Is the CCSD density matrix that of any state? Difluorodiazirine (CF₂N₂) with N1–N2 at 1.4 Å, (10e, 9o)

The model geometry is C2v, with these bond lengths in Å: each C–F 1.33; each C–N 1.41; N1–N2 1.24. Angle: F1–C–N1 121°. Dihedral: F1–C–N1–N2 about 107°. From there N1–N2 is set to 1.4 Å, with the other exactly given coordinates fixed. H is the Coulomb Hamiltonian of 10 electrons in the 9 natural orbitals of a ¹A₁ CASSCF/def2-SVP solution, with 14 inner orbitals (7 a₁, 1 a₂, 3 b₁, 3 b₂) kept full. This finite model is defined by its integrals in double precision, and its lower bounds say nothing about the continuum.

Orbitals (C2v labels; main atomic weights):
1 (b₁): mixed; N 2s 73%, N 2p 26%
2 (a₁): σ(C–F); F 2p 67%, C 2s 15%
3 (b₂): σ(C–F); F 2p 69%, C 2p 26%
4 (a₁): σ(N1–N2); N 2p 97%
5 (b₂): mixed; N 2p 92%
6 (a₂): mixed; N 2p 100%
7 (b₁): σ*(N1–N2); N 2p 84%, N 2s 13%
8 (a₁): σ*(C–F); C 2s 36%, F 2p 25%, C 2p 19%, non-valence 10%
9 (b₂): σ*(C–F); C 2p 53%, F 2p 19%, non-valence 16%

The determinant Φ with occupations |222220000⟩ lies at −345.2265 hartree. E is H's lowest singlet eigenvalue, in millihartree (mEh) from there, and −E will be called the correlation energy. Which positivity conditions do the CCSD moments break, and does that take the CCSD energy below E?

Energy bounds are rounded outwards (lower ones down, upper ones up), and the Hartree–Fock, MP2, CCSD and CCSD(T) energies towards E. The bounds' gaps, and the percentages that follow, come from the printed numbers.

⟨H⟩ is linear in the one- and two-electron density matrices (the moments), so its minimum under conditions that every state obeys is a lower bound, here certified in interval arithmetic. The minimizing moments are called the optimum. With annihilators a, occupations n = a†a and their total N, ⟨B†B⟩ ≥ 0 for any linear combination B of monomials aa (D), a†a† (Q) or a†a (G). For aaa (T1) or a†aa (T2), the three-electron terms cancel in ⟨B†B + BB†⟩ ≥ 0. The moments are spin-invariant, and obey the sum rules ⟨X(N − 10)⟩ = ⟨XS_z⟩ = 0 for X = 1 or a†a.

Full CI (1,374 ¹A₁ functions) gives a state Ψ with the leading weights |222220000⟩ 0.900, |222202000⟩ 0.044, |222111100⟩ 0.021, |222020200⟩ 0.0094, |211220011⟩ 0.0081, |202220020⟩ 0.0031. Ψ proves E ≤ −158.182 and is numerically exact, so a lower bound's gap to that is its own slack. MP2, CCSD (iterated from the CISD amplitudes) and CCSD(T) are floating-point values for the same H, on the restricted Hartree–Fock solution that Φ relaxes to. Its HOMO–LUMO gap is 0.62 hartree. In mEh from Φ, it lies at −0.589, MP2 at −128.549, CCSD at −156.418 and CCSD(T) at −156.867.

The CCSD moments are symmetrized matrix elements between its left (Λ) and right states. They obey the sum rules and give its energy, but since the two states differ, squares need not be positive. Like the optima, they are uncertified. In this selection, n with no arrow counts both spins, and S is an orbital's spin.
rounded mean of | Ψ | CCSD | DQG+T1+T2 | DQG
n₁ | 1.992 | 1.992 | 1.992 | 1.989
n₂ | 1.982 | 1.982 | 1.982 | 1.980
n₃ | 1.979 | 1.979 | 1.979 | 1.978
n₄ | 1.955 | 1.958 | 1.953 | 1.948
n₅ | 1.884 | 1.889 | 1.884 | 1.872
n₆ | 0.122 | 0.117 | 0.121 | 0.138
n₇ | 0.047 | 0.044 | 0.049 | 0.052
n₈ | 0.023 | 0.023 | 0.023 | 0.023
n₉ | 0.017 | 0.017 | 0.017 | 0.020
a†₆↑a†₆↓a₅↓a₅↑ | −0.207 | −0.204 | −0.206 | −0.219
a†₇↑a†₇↓a₄↓a₄↑ | −0.103 | −0.101 | −0.106 | −0.114
a†₈↑a†₈↓a₂↓a₂↑ | −0.058 | −0.058 | −0.058 | −0.067
S₄·S₇ | −0.014 | −0.013 | −0.013 | −0.015
S₅·S₆ | −0.014 | −0.013 | −0.013 | −0.012

An eigenvalue is the least value of a condition's mean square over B with coefficients of norm 1. For the CCSD moments:
condition | eigenvalue | its operator B
D | −0.00025 | 0.95 a₇↓a₇↑ − 0.28 a₆↓a₆↑ + 0.10 a₄↓a₄↑ + …
Q | −0.00028 | 0.81 a†₄↑a†₄↓ − 0.55 a†₅↑a†₅↓ − 0.10 a†₆↑a†₆↓ + …
G | −0.00028 | 0.85 a†₄↑a₇↓ − 0.51 a†₅↑a₆↓ + …
T1 | −0.00025 | 0.71 a₇↓a₆↑a₁↑ − 0.69 a₇↑a₆↓a₁↑ + …
T2 | −0.00071 | 0.47 n₆↑a₅↑ + 0.46 n₆↓a₅↑ + 0.35 a†₇↑a₆↑a₄↑ − 0.30 a†₅↓a₆↓a₆↑ − 0.24 n₅↓a₅↑ + …

CCSD violates D, for example on orbitals 4 [σ(N1–N2)], 5, 6 [mixed] and 7 [σ*(N1–N2)]. Take B₁ = a₅↑a₄↑ and B₂ = a₇↑a₆↑.
rounded mean of | Ψ | CCSD
B₁†B₁ = n₄↑n₅↑ | 0.92439 | 0.92610
B₂†B₂ = n₆↑n₇↑ | 0.00517 | 0.00286
B₁†B₂ = a†₄↑a†₅↑a₇↑a₆↑ | 0.05503 | 0.05203
In the last column the cross term's size exceeds the Cauchy–Schwarz limit √(0.92610×0.00286) = 0.05146. For B = B₁ − 17B₂, ⟨B†B⟩ = 0.92610 + 289×0.00286 − 34×0.05203 = −0.01638, against 0.54750 in Ψ.

CCSD violates Q, for example on orbitals 4 [σ(N1–N2)], 5 [mixed] and 7 [σ*(N1–N2)]. Take B₁ = a†₇↑a†₇↓, B₂ = a†₅↑a†₅↓ and B₃ = a†₄↑a†₄↓.
rounded mean of | Ψ | CCSD
B₁†B₁ = (1−n₇↑)(1−n₇↓) = 1 − n₇↑ − n₇↓ + n₇↑n₇↓ | 0.96597 | 0.96763
B₂†B₂ = (1−n₅↑)(1−n₅↓) = 1 − n₅↑ − n₅↓ + n₅↑n₅↓ | 0.04698 | 0.04470
B₃†B₃ = (1−n₄↑)(1−n₄↓) = 1 − n₄↑ − n₄↓ + n₄↑n₄↓ | 0.01191 | 0.01060
B₁†B₂ = a₇↓a₇↑a†₅↑a†₅↓ = a†₅↑a†₅↓a₇↓a₇↑ | −0.01593 | −0.01576
B₁†B₃ = a₇↓a₇↑a†₄↑a†₄↓ = a†₄↑a†₄↓a₇↓a₇↑ | −0.10346 | −0.10114
B₂†B₃ = a₅↓a₅↑a†₄↑a†₄↓ = a†₄↑a†₄↓a₅↓a₅↑ | 0.00513 | 0.00510
For B = B₁ − B₂ + 10B₃, the last column gives ⟨B†B⟩ = 0.96763 + 0.04470 + 100×0.01060 + 2×0.01576 − 20×0.10114 − 20×0.00510 = −0.02095, against 0.06401 in Ψ.

CCSD violates G, for example on orbitals 4 [σ(N1–N2)], 5, 6 [mixed] and 7 [σ*(N1–N2)]. Take B₁ = a†₇↑a₄↓, B₂ = a†₅↑a₆↓ and B₃ = a†₄↑a₇↓.
rounded mean of | Ψ | CCSD
B₁†B₁ = n₄↓(1−n₇↑) = n₄↓ − n₄↓n₇↑ | 0.96633 | 0.96808
B₂†B₂ = (1−n₅↑)n₆↓ = n₆↓ − n₅↑n₆↓ | 0.04748 | 0.04528
B₃†B₃ = (1−n₄↑)n₇↓ = n₇↓ − n₄↑n₇↓ | 0.01242 | 0.01118
B₁†B₂ = a†₄↓a₇↑a†₅↑a₆↓ = −a†₄↓a†₅↑a₇↑a₆↓ | 0.02760 | 0.02811
B₁†B₃ = a†₄↓a₇↑a†₄↑a₇↓ = −a†₄↑a†₄↓a₇↓a₇↑ | 0.10346 | 0.10114
B₂†B₃ = a†₆↓a₅↑a†₄↑a₇↓ = −a†₄↑a†₆↓a₇↓a₅↑ | 0.00851 | 0.00900
For B = B₁ + B₂ − 10B₃, the last column gives ⟨B†B⟩ = 0.96808 + 0.04528 + 100×0.01118 + 2×0.02811 − 20×0.10114 − 20×0.00900 = −0.01522, against 0.07161 in Ψ.

CCSD violates T1, for example on orbitals 1 [mixed], 4 [σ(N1–N2)], 5, 6 [mixed] and 7 [σ*(N1–N2)]. Take B₁ = a₅↓a₄↑a₁↑, B₂ = a₅↑a₄↓a₁↑ and B₃ = a₇↑a₆↓a₁↑ (braces are anticommutators).
rounded mean of | Ψ | CCSD
{B₁†, B₁} = n₁↑n₄↑n₅↓ + (1−n₁↑)(1−n₄↑)(1−n₅↓) = 1 − n₁↑ − n₄↑ − n₅↓ + n₁↑n₄↑ + n₁↑n₅↓ + n₄↑n₅↓ | 0.92522 | 0.92705
{B₂†, B₂} = n₁↑n₄↓n₅↑ + (1−n₁↑)(1−n₄↓)(1−n₅↑) | 0.92521 | 0.92703
{B₃†, B₃} = n₁↑n₆↓n₇↑ + (1−n₁↑)(1−n₆↓)(1−n₇↑) | 0.00965 | 0.00765
{B₁†, B₂} = [n₁↑ + (1−n₁↑)]a†₄↑a†₅↓a₅↑a₄↓ = a†₄↑a†₅↓a₅↑a₄↓ | −0.00454 | −0.00474
{B₁†, B₃} = [n₁↑ + (1−n₁↑)]a†₄↑a†₅↓a₇↑a₆↓ = a†₄↑a†₅↓a₇↑a₆↓ | 0.08263 | 0.08014
{B₂†, B₃} = [n₁↑ + (1−n₁↑)]a†₄↓a†₅↑a₇↑a₆↓ = a†₄↓a†₅↑a₇↑a₆↓ | −0.02760 | −0.02811
For B = 3B₁ − B₂ − 33B₃, the last column gives ⟨B†B + BB†⟩ = 9×0.92705 + 0.92703 + 1089×0.00765 + 6×0.00474 − 198×0.08014 − 66×0.02811 = −0.09321, against 1.60594 in Ψ.

CCSD violates T2, for example on orbitals 1 [mixed], 4 [σ(N1–N2)], 5, 6 [mixed] and 7 [σ*(N1–N2)]. Take B₁ = a†₇↓a₅↑a₁↑, B₂ = a†₁↓a₇↑a₅↑, B₃ = a†₁↓a₆↑a₄↑ and B₄ = a†₄↓a₆↑a₁↑, with {B₁†, B₃} = {B₂†, B₄} = 0.
rounded mean of | Ψ | CCSD
{B₁†, B₁} = n₁↑n₅↑(1−n₇↓) + (1−n₁↑)(1−n₅↑)n₇↓ = n₇↓ + n₁↑n₅↑ − n₁↑n₇↓ − n₅↑n₇↓ | 0.92486 | 0.92657
{B₂†, B₂} = (1−n₁↓)n₅↑n₇↑ + n₁↓(1−n₅↑)(1−n₇↑) | 0.05254 | 0.05228
{B₃†, B₃} = (1−n₁↓)n₄↑n₆↑ + n₁↓(1−n₄↑)(1−n₆↑) | 0.01960 | 0.02031
{B₄†, B₄} = n₁↑(1−n₄↓)n₆↑ + (1−n₁↑)n₄↓(1−n₆↑) | 0.00986 | 0.00780
{B₁†, B₂} = [n₅↑ + (1−n₅↑)]a†₁↑a†₁↓a₇↓a₇↑ = a†₁↑a†₁↓a₇↓a₇↑ | −0.02672 | −0.02658
{B₁†, B₄} = [n₁↑ + (1−n₁↑)]a†₄↓a†₅↑a₇↓a₆↑ = a†₄↓a†₅↑a₇↓a₆↑ | 0.08263 | 0.08014
{B₂†, B₃} = [(1−n₁↓) + n₁↓]a†₅↑a†₇↑a₆↑a₄↑ = a†₅↑a†₇↑a₆↑a₄↑ | −0.02551 | −0.02574
{B₃†, B₄} = −[n₆↑ + (1−n₆↑)]a†₄↑a†₄↓a₁↓a₁↑ = −a†₄↑a†₄↓a₁↓a₁↑ | −0.00379 | −0.00365
For B = 2B₁ − 3B₂ − 8B₃ − 23B₄, the last column gives ⟨B†B + BB†⟩ = 4×0.92657 + 9×0.05228 + 64×0.02031 + 529×0.00780 + 12×0.02658 − 92×0.08014 − 48×0.02574 − 368×0.00365 = −0.02980, against 0.74212 in Ψ.

The lower bounds L are:
conditions | L | gap over −E | seconds
DQ | −524.466 | 232% | 0.1
DQG | −168.272 | 6.4% | 0.2
DQG+T1 | −162.353 | 2.6% | 0.5
DQG+T1+T2 | −158.739 | 0.35% | 3.6
Each comes with an identity ⟨H⟩ − L = a sum of squares, which holds for any moments that obey the sum rules. Split by condition, the certificates found give, in mEh:
certificate | moments | D | Q | G | T1 | T2 | rounding | ⟨H⟩ − L
DQ | Ψ | 141.041 | 225.241 | – | – | – | 0.002 | 366.284
DQ | CCSD | 141.873 | 226.175 | – | – | – | 0.000 | 368.048
DQG | Ψ | 0.782 | 1.397 | 7.909 | – | – | 0.002 | 10.090
DQG | CCSD | 0.665 | 1.389 | 9.800 | – | – | 0.000 | 11.854
DQG+T1 | Ψ | 0.234 | 0.329 | 1.974 | 1.633 | – | 0.001 | 4.171
DQG+T1 | CCSD | 0.016 | 0.106 | 4.702 | 1.111 | – | 0.000 | 5.935
DQG+T1+T2 | Ψ | 0.000 | 0.005 | 0.124 | 0.010 | 0.416 | 0.002 | 0.557
DQG+T1+T2 | CCSD | 0.000 | 0.016 | 0.357 | 0.009 | 1.939 | 0.000 | 2.321

CCSD is at least 1.764 mEh above E (about 1.1% of −E), although no state has its moments. CCSD(T) is at least 1.315 mEh above E (about 0.83% of −E). MP2 is at least 29.633 mEh above E (about 19% of −E).